The transverse-field Ising model on a wheel of 12 with spokes to alternate sites, at Γ = 4

With Pauli matrices on 13 sites, H = C − Γ Σ Xᵢ and C = Σ J ZᵢZⱼ over 18 bonds:
J = 1 on the path 1–2–…–12, 1–12, 1–13, 3–13, 5–13, 7–13, 9–13, 11–13
Bound the lowest energy E₀.

Bounds are rounded outwards (lower ones down, upper ones up), and the values g(b) are rounded down before they are summed. Errors come from the printed bounds.

C is least, −18, in 2 configurations, such as {1,3,5,7,9,11} down. So −18 − 13×4 = −70 ≤ E₀ ≤ −52, the energy with every X = 1. Give each site half of its bonds' energy, of size at most ½Σ|J|. Xᵢ anticommutes with that, so E₀ ≥ −6×√(4² + 1²) − 6×√(4² + 1.5²) − √(4² + 3²) ≥ −55.371.

No off-diagonal element is positive, so E₀ ≥ min Hψ/ψ over configurations, for any ψ > 0 (Barta). Take ψ = r^(C/2) with r = 0.8857. If flipping site i raises C by 2bᵢ, then Hψ/ψ = Σ g(bᵢ) with g(b) = −b/2 − 4×0.8857ᵇ, which is at least −4.931 at b = 6, −4.462 at 4, −4.28 at 3, −4.138 at 2, −4.043 at 1, −4 at 0, −4.017 at −1, −4.1 at −2, −4.258 at −3, −4.501 at −4, −5.286 at −6. The worst configuration at each value of C:
C | configurations | down spins of the worst | Hψ/ψ
−18 | 2 | {1,3,5,7,9,11} | g(6) + 6g(3) + 6g(2) ≥ −55.439
−14 | 12 | {1,2,3,5,7,9,11} | g(6) + 4g(3) + 5g(2) + 2g(1) + g(−2) ≥ −54.927
−12 | 48 | {1,3,5,7,9} | g(4) + 5g(3) + 4g(2) + 2g(0) + g(−3) ≥ −54.672
−10 | 78 | {1…5,7,9,11} | g(6) + 3g(3) + 4g(2) + 2g(1) + g(−1) + 2g(−2) ≥ −54.626
−8 | 240 | {1,2,3,5,7,9} | g(4) + 3g(3) + 3g(2) + 2g(1) + 2g(0) + g(−2) + g(−3) ≥ −54.16
−6 | 570 | {2,4,6,8,10,12} | 6g(2) + 6g(1) + g(−6) ≥ −54.372
−4 | 912 | {1…5,7,9} | g(4) + 2g(3) + 2g(2) + 2g(1) + 2g(0) + g(−1) + 2g(−2) + g(−3) ≥ −53.859
−2 | 1386 | {2,4,6,8,10} | 5g(2) + 4g(1) + 2g(−1) + g(−2) + g(−6) ≥ −54.282
0 | 1696 | {1,3,5} | 3g(3) + 2g(2) + 3g(0) + 2g(−2) + 3g(−3) ≥ −54.09
2 | 1386 | {2,4,6,8} | 4g(2) + 3g(1) + 2g(−1) + 2g(−2) + g(−3) + g(−6) ≥ −54.459
4 | 912 | {1,4,6} | g(3) + 2g(2) + g(1) + 2g(0) + 2g(−1) + 2g(−2) + 2g(−3) + g(−4) ≥ −53.85
6 | 570 | {2,4,6} | 3g(2) + 2g(1) + 2g(−1) + 3g(−2) + 2g(−3) + g(−6) ≥ −54.636
8 | 240 | {1,4} | g(3) + g(2) + 2g(0) + 2g(−1) + 3g(−2) + 3g(−3) + g(−4) ≥ −54.027
10 | 78 | {2,4} | 2g(2) + g(1) + 2g(−1) + 4g(−2) + 3g(−3) + g(−6) ≥ −54.813
12 | 48 | {1} | g(3) + 2g(0) + 4g(−2) + 5g(−3) + g(−4) ≥ −54.471
14 | 12 | {2} | g(2) + 2g(−1) + 5g(−2) + 4g(−3) + g(−6) ≥ −54.99
18 | 2 | {} | 6g(−2) + 6g(−3) + g(−6) ≥ −55.434
So Barta's bound is E₀ ≥ −55.439.

The eigenvector certifies −53.17354 ≤ E₀ ≤ −53.17353. It has mean X ≈ 0.98, and weight ≈ 0.0029 on the 2 minima of C. Optimized Barta and Rayleigh bounds, with sizes counted after symmetry, and errors from that upper end relative to the 1.17353 that it gains below −52:
  log ψ ∝ C (1 parameter): −55.430 (192%) and −53.155 (1.6%)
  a weight per bond (2 parameters): −55.271 (179%) and −53.155 (1.6%)
  + ZᵢZⱼ at distance 2 (7 parameters): −53.458 (24%) and −53.17272 (0.069%)
  + all ZᵢZⱼ (11 parameters): −53.280 (9.1%) and −53.17343 (<0.01%)
  + any function of each bᵢ (16 parameters): −53.206 (2.8%) and −53.17351 (<0.01%)
Minimizing ⟨H⟩ subject only to ⟨O†O⟩ ≥ 0 needs no enumeration. It gives −53.200 (2.3%; 36 moments) with O spanned by 1 and single Paulis, −53.200 (2.3%; 65 moments) with bond ZZ too and −53.17397 (0.037%; 354 moments, 0.5 s) with all bond strings.

The two simple lower bounds at other fields, each retuned:
Γ | anticommutation ≥ | r | Barta ≥ | E₀ ≤
0.25 | −18.32 | 0.53 | −18.66 | −18.16
1 | −22.47 | 0.6863 | −22.88 | −20.60
3 | −43.35 | 0.8534 | −43.46 | −40.62
10 | −131.42 | 0.9515 | −131.43 | −130.45